The order of the low levels of BeH₂⁴⁺ (isosceles triangle with apex angle 120°, R = 2 bohr)

Two electrons move in the continuum around fixed nuclei: Be and H(2) are each a distance R from H(1), at an angle of 120°, where R = 2. In atomic units Ĥ = h₁ + h₂ + 1/r₁₂, with h = −∇²/2 − 4/r_Be − 1/r_H(1) − 1/r_H(2). Energies omit the nuclear repulsion, 1/2 + 4/2 + 4/3.464 ≈ 3.655. The point group is Cs, with Be at (0.88, 0, 0), H(1) at (−1.01, −0.65, 0) and H(2) at (−2.52, 0.65, 0). Levels are numbered 1¹A′, 2¹A′, … in each sector. How much of their order can be proved?

Bounds are rounded outwards (lower ones down, upper ones up). Gaps come from the printed numbers.

The states of h below −1.13 are counted by the eigenvalues above 1 of its Birman–Schwinger kernel. Expanding that in 1518 Sturmians, with a bound on the rest, shows that eigenvalue number 19 is at most 0.977, so there are only 18: 13×a′ + 5×a″. Gaussian orbitals |i⟩ approximate those, and 11×a′ + 4×a″ more allow for correlation. Bounds on their residuals prove h ≥ Σ eᵢ|i⟩⟨i| − 1.13(1 − P), where P projects on all 33. These are the main ones used below, with their radius about the centre of charge, their mean inverse distance from each kind of centre (which shows where they sit) and their e:

orbital | √⟨r²⟩ | ⟨1/r_Be⟩ | ⟨1/r_H(1)⟩ | ⟨1/r_H(2)⟩ | e
1a′ | 0.978 | 4.00 | 0.50 | 0.29 | −8.791
2a′ | 1.25 | 0.86 | 1.01 | 0.42 | −3.205
3a′ | 1.52 | 1.00 | 0.49 | 0.30 | −2.764
1a″ | 1.53 | 1.01 | 0.48 | 0.29 | −2.755
4a′ | 2.0 | 1.03 | 0.37 | 0.24 | −2.602
5a′ | 2.1 | 0.61 | 0.81 | 0.76 | −2.268
6a′ | 2.3 | 0.49 | 0.77 | 0.68 | −1.932

Without repulsion a configuration has its bare energy, the sum of its e. A state with an electron outside P is only known to lie above −8.791 − 1.13 = −9.921, a ceiling on every bound from these orbitals. Bazley's projection restores part of the repulsion: by Cauchy–Schwarz, 1/r₁₂ is at least the operator that is (Q r₁₂ Q)⁻¹ on a set Q of configurations and 0 elsewhere, so that replacement lowers every level. Here Q holds all 1089 products, and the true Ĥ in the same space gives upper bounds (6.9 s). Each gap is relative to the level's distance below the one-electron ion at −8.790.

level | leading configuration (uncertified) | its bare energy | lower | upper | gap
1¹A′ | (1a′)² 98% | −8.791 − 8.791 = −17.582 | −15.393 | −15.226 | 2.6%
1³A′ | 1a′ 2a′ 94% | −8.791 − 3.205 = −11.996 | −11.324 | −11.314 | 0.40%
2¹A′ | 1a′ 2a′ 89% | −8.791 − 3.205 = −11.996 | −11.280 | −11.261 | 0.77%
2³A′ | 1a′ 3a′ 87% | −8.791 − 2.764 = −11.555 | −10.744 | −10.733 | 0.57%
1³A″ | 1a′ 1a″ 94% | −8.791 − 2.755 = −11.546 | −10.717 | −10.704 | 0.68%
3¹A′ | 1a′ 3a′ 78% | −8.791 − 2.764 = −11.555 | −10.695 | −10.675 | 1.1%
1¹A″ | 1a′ 1a″ 89% | −8.791 − 2.755 = −11.546 | −10.658 | −10.636 | 1.2%
3³A′ | 1a′ 4a′ 81% | −8.791 − 2.602 = −11.393 | −10.634 | −10.623 | 0.60%
4³A′ | 1a′ 5a′ 63% | −8.791 − 2.268 = −11.059 | −10.550 | −10.536 | 0.80%
4¹A′ | 1a′ 4a′ 61% | −8.791 − 2.602 = −11.393 | −10.546 | −10.517 | 1.7%
5¹A′ | 1a′ 5a′ 40% | −8.791 − 2.268 = −11.059 | −10.510 | −10.488 | 1.3%
5³A′ | 1a′ 6a′ 82% | −8.791 − 1.932 = −10.723 | −10.240 | −10.216 | 1.7%

The same calculation puts every other level at −10.211 or above, so exactly 6·1 + 6·3 = 24 states lie lower, counting each level's spin and spatial degeneracy. The proved order is 1¹A′ < 1³A′ < 2¹A′ < 2³A′ < 1³A″ < 3¹A′ < 1¹A″ < 3³A′ < {4³A′, 4¹A′} < 5¹A′ < 5³A′, with overlapping enclosures in braces.

Separate Temple–Lehmann bounds with correlated Gaussians narrow 1¹A′ to [−15.2359660, −15.2359535], 1³A′ to [−11.316268, −11.315740] and 1³A″ to [−10.707320, −10.706653].

Where one configuration makes up at least half of both a triplet and a singlet of the same symmetry, the best of these enclosures test Hund's rule. The means are those of the pure configuration in each spin:

configuration | levels | ⟨r₁₂⟩ | ⟨1/r₁₂⟩ | singlet − triplet | lower level
1a′ 2a′ | 1³A′, 2¹A′ | 1.62, 1.58 | 0.744, 0.852 | [0.035740, 0.055268] | triplet
1a′ 3a′ | 2³A′, 3¹A′ | 1.34, 1.27 | 0.905, 1.04 | [0.038, 0.069] | triplet
1a′ 1a″ | 1³A″, 1¹A″ | 1.33, 1.26 | 0.912, 1.05 | [0.048653, 0.071320] | triplet
1a′ 4a′ | 3³A′, 4¹A′ | 1.44, 1.39 | 0.835, 1.00 | [0.077, 0.117] | triplet